Free energy of the hard-core lattice gas on the diamond lattice

The infinite diamond lattice has sites A and B in each cell (x,y,z). The bonds are A–B, A–B(−1,0,0), A–B(0,−1,0), A–B(0,0,−1) and their translates, where a bare letter means cell 0. Each site holds n = 0 or 1 particles. The Boltzmann weight has a factor (1 − nᵢnⱼ) for each bond and (2/3)^nᵢ for each site. Z sums these weights on a box of N sites with free boundaries. Bound p = lim (ln Z)/N, which is −βf per site.

Bounds are rounded outwards (lower ones down, upper ones up), and the gaps between them come from the printed numbers.

Give the states 0, 1 independent probabilities (1, 0) on A; (3/5, 2/5) on B, which breaks no exclusion. By Gibbs–Bogoliubov, p is at least any state's entropy plus its mean log weight, here 0.3365 + (1/5) ln(2/3), so p ≥ 0.2554.

Order the sites by z, then y, then x, then letter, and write the weight as a product of one factor W per site, which depends on that site and on a few earlier ones, its shield. Summing over the last site turns its W into a number R(shield), and so on backwards, so each site multiplies Z by between min R and max R. Moving a positive factor from some sites in one W to their translates in another leaves p unchanged, and can make R more even. Each site is numbered 0, and its shield 1, 2, … is the first k of its list, but always includes those before the semicolon, with which it interacts.
A: B(−1,0,0), B(0,−1,0), B(0,0,−1); B(1,−1,0), B(0,1,−1), B(1,0,−1), B(1,1,−1), B(2,−1,0), B(0,2,−1), B(−1,2,−1), B(−1,1,−1)
B: A; B(1,−1,0), B(0,1,−1), B(1,0,−1), B(−1,0,0), B(1,1,−1), B(2,−1,0), B(0,2,−1), B(0,−1,0), B(−1,2,−1), B(−1,1,−1)
States that break an exclusion within the shield cannot occur, and are left out.

With nothing moved, only the sites that interact with site 0 matter.
A: W = (1 − n₀n₁)(1 − n₀n₂)(1 − n₀n₃) · (2/3)^n₀, so R(000) = 1 + 2/3 = 5/3, and otherwise R = 1.
B: W = (1 − n₀n₁) · (2/3)^n₀, so R(0) = 1 + 2/3 = 5/3, R(1) = 1.
Hence 1 × 1 ≤ e^(2p) ≤ 5/3 × 5/3, and 0.000 ≤ p ≤ 0.511.

At k = 1, move factors from 1 of A to 0 of B; 2 of A to 0 of B; 3 of A to 0 of B and 1 of B to 0 of A.
A: W = (1 − n₀n₁)(1 − n₀n₂)(1 − n₀n₃) · (2/3)^n₀ · (8/7)^(n₁ + n₂ + n₃) · (9/13)^n₀, so R(000) = 1 + 6/13 = 19/13, R(001) = R(010) = R(100) = 8/7, R(011) = R(101) = R(110) = 64/49, R(111) = 512/343.
B: W = (1 − n₀n₁) · (2/3)^n₀ · (7/8)^(3n₀) · (13/9)^n₁, so R(0) = 1 + 343/768 = 1111/768, R(1) = 13/9.
Hence 8/7 × 13/9 ≤ e^(2p) ≤ 512/343 × 1111/768, and 0.250 ≤ p ≤ 0.385.

Next, arbitrary moved factors are optimized for each side separately, the lower one by a local search. The upper bound is then the Markov entropy decomposition, which replaces the entropy per site by that of a site given its shield. Gaps are relative to Δ ≈ 0.320, the midpoint of the best bounds.
k | shield states | p ≥ | p ≤ | gap/Δ | time
1 | 10 | 0.304 | 0.377 | 23% | 0.1 s
2 | 12 | 0.304 | 0.347 | 13% | 0.1 s
3 | 16 | 0.304 | 0.347 | 13% | 0.1 s
4 | 32 | 0.310 | 0.326 | 5.0% | 0.2 s
5 | 56 | 0.312 | 0.326 | 4.4% | 0.1 s
7 | 224 | 0.3174 | 0.3254 | 2.5% | 0.3 s
9 | 832 | 0.3183 | 0.3233 | 1.6% | 0.8 s
11 | 3,328 | 0.3188 | 0.3216 | 0.88% | 11 s

Adding B(1,−1,0) for A and B(1,0,−1) for B at k = 4 divides the gap by 2.7, while adding B(0,1,−1) for B at k = 3 doesn't change it to the digits shown. The Bethe approximation, 0.3192, is not excluded by the bounds. At k = 7, the upper bound is 0.511 with nothing moved, 0.3767 with one-site factors, 0.3329 with pairs and 0.3254 with triples, as with all factors.

The local distribution that attains the k = 11 upper bound has, uncertified, ⟨nᵢ⟩ = 0.193, against 0.200 in the product state. With the weight (2/3)^(nᵢ) changed to w^(nᵢ), w = 5/9 gives p ≤ 0.2876 and w = 4/5 gives p ≤ 0.3582. As p is convex in ln w, with slope ⟨nᵢ⟩, chords to p ≥ 0.3188 prove 0.171 ≤ ⟨nᵢ⟩ ≤ 0.217, averaged over sites. For the entropy s = p − ⟨nᵢ⟩ ln(2/3) that means 0.388 ≤ s ≤ 0.410, out of ln 2 = 0.693.